How low can the lattice energy of rigid-ion Ca₄P₂S be, over all crystal structures?

Ions are modelled as classical hard spheres with central point charges: Ca²⁺ of radius 1 Å, P³⁻ of radius 2.1 Å and S²⁻ of radius 1.85 Å. Two ions that don't overlap have the energy Z_i Z_j/r, with r in Å, so the unit is e²/(4πε₀ Å), about 14.4 eV. The radii only define a model, which needn't reproduce a real compound. Bound E₀, the infimum of the Ewald energy per formula unit over all periodic arrangements with the composition Ca₄P₂S, at any density and with any cell.

Bounds are rounded outwards (lower ones down, upper ones up), and the separate crystals' energies up. Gaps come from the printed bounds, as does the final percentage saved, which is rounded up.

Onsager spreads each charge over its ion's surface. By Newton's theorem no pair energy changes, and the total with the self-energies Z²/(2R) is a nonnegative field energy. So E₀ ≥ −(16/1 + 18/2.1 + 4/1.85)/2 ≈ −(16 + 8.5714 + 2.1622)/2 ≥ −13.37. Shells of like sign may overlap, since that only lowers their repulsion. So the cations' shells can grow by δ if the anions' shrink by δ. The best δ solves 16/(1 + δ)² = 18/(2.1 − δ)² + 4/(1.85 − δ)², and δ = 0.4 gives E₀ ≥ −(16/1.4 + 18/1.7 + 4/1.45)/2 ≈ −(11.4286 + 10.5882 + 2.7586)/2 ≥ −12.39.

The contact distances are Ca–Ca 2, Ca–P 3.1, Ca–S 2.85, P–P 4.2, P–S 3.95, S–S 3.7, and the radius ratios are 0.48 and 0.54. Each structure type (or its antitype) below has its free parameters tuned within a range and is shrunk until ions touch. Only the nearest shells are listed.
type | P around Ca | S around Ca | touching, to 0.5% | volume (Å³) | E, at most
spinel | 3 at 3.10, 1 at 5.37 | 1 at 2.85, 3 at 5.27 | Ca–P, Ca–S | 253 | −10.299
K₂NiF₄ (c/a = 2.83) | 0.5 at 3.10, 2 at 3.56 | 1.5 at 2.86, 4 at 6.39 | Ca–P, Ca–S | 264 | −9.638
The first is Fd-3m (origin choice 1) with a = 12.66, S at (0, 0, 0), P at (5/8, 5/8, 5/8), Ca at (0.38, 0.38, 0.38). Separate crystals, Ca₃P₂ (corundum type, −8.073) + CaS (rock salt type, −2.452), give −10.525, which is lower.
The spinel type lies 2.091 above the better smearing bound. No shells overlap in it, so all of that is field energy.

More generally, replace each pair energy by a smooth h_ij(r) that is no larger beyond contact. If the matrix of Fourier transforms ĥ_ij(k) is positive semidefinite, the sum of h over all pairs and self-pairs is a sum of squares over k, so E₀ ≥ −[4h_CaCa(0) + 2h_PP(0) + h_SS(0)]/2. A semidefinite program takes h_ij as a Gaussian-smoothed pair energy plus a polynomial in r² times a Gaussian, and interval arithmetic verifies it. Its dual is the relaxed optimum, a set of neighbour shells (uncertified, and counted only above 0.02 neighbours) that no crystal need have. Gaps are relative to the best lattice energy found.
method | P touching Ca | S touching Ca | h_CaCa(0), h_PP(0), h_SS(0) | lower bound | gap | seconds (per Gaussian width)
ionic radii | – | – | 4.000, 4.286, 2.162 | −13.37 | 27% | –
shifted radii | – | – | 2.857, 5.294, 2.759 | −12.39 | 18% | –
degree 3 | 4.83 | 2.13 | 2.5123, 4.9209, 2.5938 | −11.243 | 6.8% | 0.3
degree 7 | 4.64 | 1.81 | 2.5193, 4.7906, 2.4959 | −11.078 | 5.3% | 0.5
degree 15 | 4.59 | 1.77 | 2.5234, 4.7697, 2.4858 | −11.060 | 5.1% | 1.1
degree 23 | 4.59 | 1.76 | 2.5235, 4.7690, 2.4855 | −11.059 | 5.1% | 2.3
So −11.059 ≤ E₀ ≤ −10.525.

nearest shells | relaxed optimum | spinel type
Ca around Ca | 9.66 at 3.68, 16.4 at 5.57 | 3 at 4.30, 6 at 4.48
P around Ca | 4.59 at 3.10, 13 at 5.88 | 3 at 3.10, 1 at 5.37
S around Ca | 1.76 at 2.85, 5.04 at 5.58 | 1 at 2.85, 3 at 5.27
P around P | 7.57 at 4.37, 8.2 at 6.13 | 6 at 4.48, 12 at 7.75
S around P | 4.34 at 4.04, 2.64 at 5.84 | 6 at 5.25, 8 at 8.22
S around S | 3.86 at 5.54, 10.5 at 7.13 | 4 at 5.48, 12 at 8.95
Without the hard cores between like charges, the gap grows by less than a hundredth of itself.

So forming Ca₄P₂S from the separate crystals above can save at most 5.1% of their lattice energy.